Bounds on the lowest ²Σ⁺ and ⁴Π levels of CLi⁶⁺ at R = 1.5 bohr

Three electrons move in the continuum around fixed nuclei: C and Li are a distance R apart, where R = 1.5. In atomic units Ĥ = h₁ + h₂ + h₃ + 1/r₁₂ + 1/r₁₃ + 1/r₂₃, with h = −∇²/2 − 6/r_C − 3/r_Li. Energies omit the nuclear repulsion, 18/1.5 = 12. The point group is C∞v, of whose rotations about the z axis only multiples of 45° are used to sort the states. In each of the sectors ²Σ⁺ (totally symmetric) and ⁴Π (transforming like x), the levels are E₀ ≤ E₁ ≤ …, with each multiplet counted once. Enclose E₀.

Bounds are rounded outwards (lower ones and ρ down, upper ones up). Percentage gaps come from the printed numbers.

The simplest bound unites the centres. With the hydrogen-like g_A = −∇²/2 − 9/r_A, h = (2/3)g_C + (1/3)g_Li, so dropping the repulsion and filling each g's shells gives at least −91.125 for doublets (1s² 2s) and −60.75 for quartets (1s 2s 2p). The states of h below −1.8 are counted by the eigenvalues above 1 of its Birman–Schwinger kernel. Expanding that in 1300 Sturmians, with a bound on the rest, shows that eigenvalue number 33 is at most 0.978, so there are only 32: 12×σ + 6×π + 3×δ + φ. Gaussian orbitals |i⟩ approximate those, and 2×π + 4×σ more allow for correlation. Bounds on their residuals prove h ≥ Σ eᵢ|i⟩⟨i| − 1.8(1 − P), where P projects on all 40. These are the main ones used below, with their radius about the centre of charge, their mean inverse distance from each kind of centre (which shows where they sit) and their e:

orbital | √⟨r²⟩ | ⟨1/r_C⟩ | ⟨1/r_Li⟩ | e
1σ | 0.573 | 6.00 | 0.67 | −20.014
2σ | 1.00 | 0.84 | 2.69 | −8.754
1π | 0.967 | 1.51 | 0.68 | −6.434
3σ | 0.922 | 1.45 | 1.47 | −6.429
4σ | 1.3 | 1.56 | 0.51 | −5.994
2π | 1.4 | 0.79 | 0.96 | −4.321
5σ | 1.8 | 0.63 | 0.84 | −3.877
1δ | 1.6 | 0.75 | 0.58 | −3.576
1φ | 2.4 | 0.48 | 0.43 | −2.268

Without repulsion a configuration has its bare energy, the sum of its e. Bazley's projection restores part of the repulsion: by Cauchy–Schwarz, 1/r₁₂ is at least the operator that is (Q r₁₂ Q)⁻¹ on a set Q of orbital pairs and 0 elsewhere. One use of it is to split Ĥ into pairs, as half the sum of hᵢ + hⱼ + 2/rᵢⱼ. Each term is then above −27.262 (³Σ⁺) as a triplet and −33.714 (¹Σ⁺) as a singlet. That gives (3/4)(−27.262 − 33.714) ≥ −45.732 for doublets, which have on average 3/2 pairs of each kind, and (3/2)(−27.262) ≥ −40.893 for quartets, whose three pairs are all triplets. With the three projected repulsions kept together, a state with an electron outside P is only known to lie above the other two electrons' bound plus that electron's −1.8. That is a ceiling on the bounds, at −36.788 − 1.8 = −38.588 for doublets and −27.996 − 1.8 = −29.796 for quartets. With all pairs in Q, the sectors with the lowest bounds are:

sector | lowest configuration | bare | configurations | E₀ ≥
²Σ⁺ | (1σ)² 2σ | −20.014 − 20.014 − 8.754 = −48.782 | 2787 | −44.029
²Π | (1σ)² 1π | −20.014 − 20.014 − 6.434 = −46.462 | 3674 | −40.828
²Δ | (1σ)² 1δ | −20.014 − 20.014 − 3.576 = −43.604 | 2585 | −39.066
²Φ | (1σ)² 1φ | −20.014 − 20.014 − 2.268 = −42.296 | 1651 | ceiling
⁴Π | 1σ 2σ 1π | −20.014 − 8.754 − 6.434 = −35.202 | 1730 | −32.486
⁴Σ⁺ | 1σ 2σ 3σ | −20.014 − 8.754 − 6.429 = −35.197 | 1164 | −32.481
⁴Δ | 1σ 2σ 1δ | −20.014 − 8.754 − 3.576 = −32.344 | 1189 | −30.357
⁴Σ⁻ | 1σ (1π)² | −20.014 − 6.434 − 6.434 = −32.882 | 796 | ceiling
⁴Φ | 1σ 2σ 1φ | −20.014 − 8.754 − 2.268 = −31.036 | 757 | ceiling

The next bare energies in ²Σ⁺ are (1σ)² 3σ at −46.457, (1σ)² 4σ at −46.022 and (1σ)² 5σ at −43.905. The next bare energies in ⁴Π are 1σ 2σ 2π at −33.089, 1σ 1π 3σ at −32.877 and 1σ 1π 4σ at −32.442. With Q limited to pairs of the lowest orbitals (12 s in all), the ceiling and the first two levels' bounds are:

orbitals | ²Σ⁺ ceiling | E₀ ≥ | E₁ ≥ | ⁴Π ceiling | E₀ ≥ | E₁ ≥
2 | −39.080 | −44.596 | −43.710 | −29.851 | −34.486 | −32.879
4 | −39.073 | −44.589 | −43.703 | −29.851 | −32.706 | −32.373
5 | −39.035 | −44.517 | −43.230 | −29.822 | −32.680 | −32.344
8 | −38.988 | −44.466 | −41.558 | −29.818 | −32.632 | −31.289
13 | −38.981 | −44.447 | −41.549 | −29.811 | −32.592 | −30.959
18 | −38.959 | −44.423 | −41.471 | −29.809 | −32.585 | −30.921
32 | −38.945 | −44.405 | −41.439 | −29.807 | −32.566 | −30.900
37 | −38.863 | −44.313 | −41.339 | −29.801 | −32.504 | −30.868
40 | −38.588 | −44.029 | −40.967 | −29.796 | −32.486 | −30.858

For a normalized ψ of K symmetrized correlated Gaussians, λ = ⟨Ĥ⟩ is an upper bound and r = (Ĥ − λ)ψ is the residual. If λ < ρ ≤ E₁, then (Ĥ − E₀)(Ĥ − ρ) ≥ 0, which gives Temple's E₀ ≥ λ − ‖r‖²/(ρ − λ). Even with half its kinetic energy, h is certified to stay above −42. So with T the electrons' kinetic energy and any s > 0, Ĥ + c ≥ (T + s)/2 for c = 126 + s/2. Dividing the product by Ĥ + c discounts the residual's short wavelengths, and gives the weighted bound E₀ ≥ λ − μ(ρ + c)/(ρ − λ) for a certified μ ≥ 2⟨r|(T + s)⁻¹|r⟩. Both norms are rounded up far enough to cover the rounding of λ.

²Σ⁺ has ρ = −40.97, s = 50 and c = 151:

K | λ | ‖r‖² | μ | Temple's bound | weighted bound | seconds
4 | −43.128 | 458 | 0.750 | −255.4 | −81.369 | 0.07
8 | −43.498 | 338 | 0.261 | −177.3 | −54.858 | 0.1
16 | −43.605 | 184 | 0.0734 | −113.5 | −46.670 | 0.4
32 | −43.638 | 95.0 | 0.0165 | −79.3 | −44.319 | 1.0
64 | −43.644 | 50.5 | 0.00316 | −62.6 | −43.775 | 3.7
128 | −43.6462 | 21.3 | 0.000454 | −51.61 | −43.6649 | 16
256 | −43.64643 | 12.3 | 9.49×10⁻⁵ | −48.25 | −43.65034 | 66

In the last row ρ − λ = 2.67643, so the weighted bound subtracts 9.49×10⁻⁵·110.03/2.67643 ≤ 0.00391.

⁴Π has ρ = −30.86, s = 50 and c = 151 (its Gaussians also reach ⁴Φ, which Bazley's bound puts above −29.796):

K | λ | ‖r‖² | μ | Temple's bound | weighted bound | seconds
4 | −31.801 | 280 | 0.537 | −329.4 | −100.362 | 0.2
8 | −32.211 | 200 | 0.235 | −180.3 | −53.109 | 0.5
16 | −32.351 | 160 | 0.111 | −139.7 | −41.296 | 1.3
32 | −32.409 | 76.4 | 0.0308 | −81.8 | −34.798 | 3.7
64 | −32.423 | 56.3 | 0.00964 | −68.5 | −33.164 | 8.8
128 | −32.428 | 22.2 | 0.00190 | −46.6 | −32.574 | 30
256 | −32.4290 | 17.6 | 0.000622 | −43.7 | −32.4767 | 90

In the last row ρ − λ = 1.5690, so the weighted bound subtracts 0.000622·120.14/1.5690 ≤ 0.0477.

Here are the lower bounds together. In brackets is each one's gap to the best upper bound, relative to the ionization energy (the ion's ground energy, from a separate trial function, less this level's upper bound: −36.415 + 43.646 = 7.231 for ²Σ⁺) and the mean electron repulsion (2.616 for ⁴Π).

method | ²Σ⁺ | ⁴Π
united centres | −91.125 (657%) | −60.75 (1083%)
bare | −48.782 (71%) | −35.202 (106%)
pairs | −45.732 (29%) | −40.893 (324%)
Bazley, 40 orbitals | −44.029 (5.3%) | −32.486 (2.2%)
Temple | −48.25 (64%) | −43.7 (431%)
weighted | −43.65034 (0.054%) | −32.4767 (1.8%)
E₀ ∈ | [−43.65034, −43.64643] | [−32.4767, −32.4290]

⁴Π − ²Σ⁺ is in [11.16973, 11.22134], and the first row whose bound on ⁴Π proves that order is "bare". Adding 12 for the centres puts ²Σ⁺ above −31.651, at least 5.196 above separated ground-state C⁴⁺ + Li²⁺ (at most −(6 − 5/16)² − 9/2 ≤ −36.847, by a screened 1s² trial function). The lowest doublet is ²Σ⁺, as the same methods give ²Π ≥ −40.828, ²Δ ≥ −39.066 and at least −38.588 in every other sector. With only ⁴Σ⁺ ≥ −32.481 from Bazley's projection, this does not prove ⁴Π to be the lowest quartet. The last trial functions have these means, which are not bounds (Σ runs over the electrons or their pairs, and equivalent centres are averaged):

state | kinetic energy | r₁₂ | Σ1/rᵢⱼ | Σ1/r_C | Σ1/r_Li
²Σ⁺ | 36.911 | 1.13 | 4.882 | 12.104 | 4.271
⁴Π | 25.753 | 1.38 | 2.616 | 8.032 | 4.202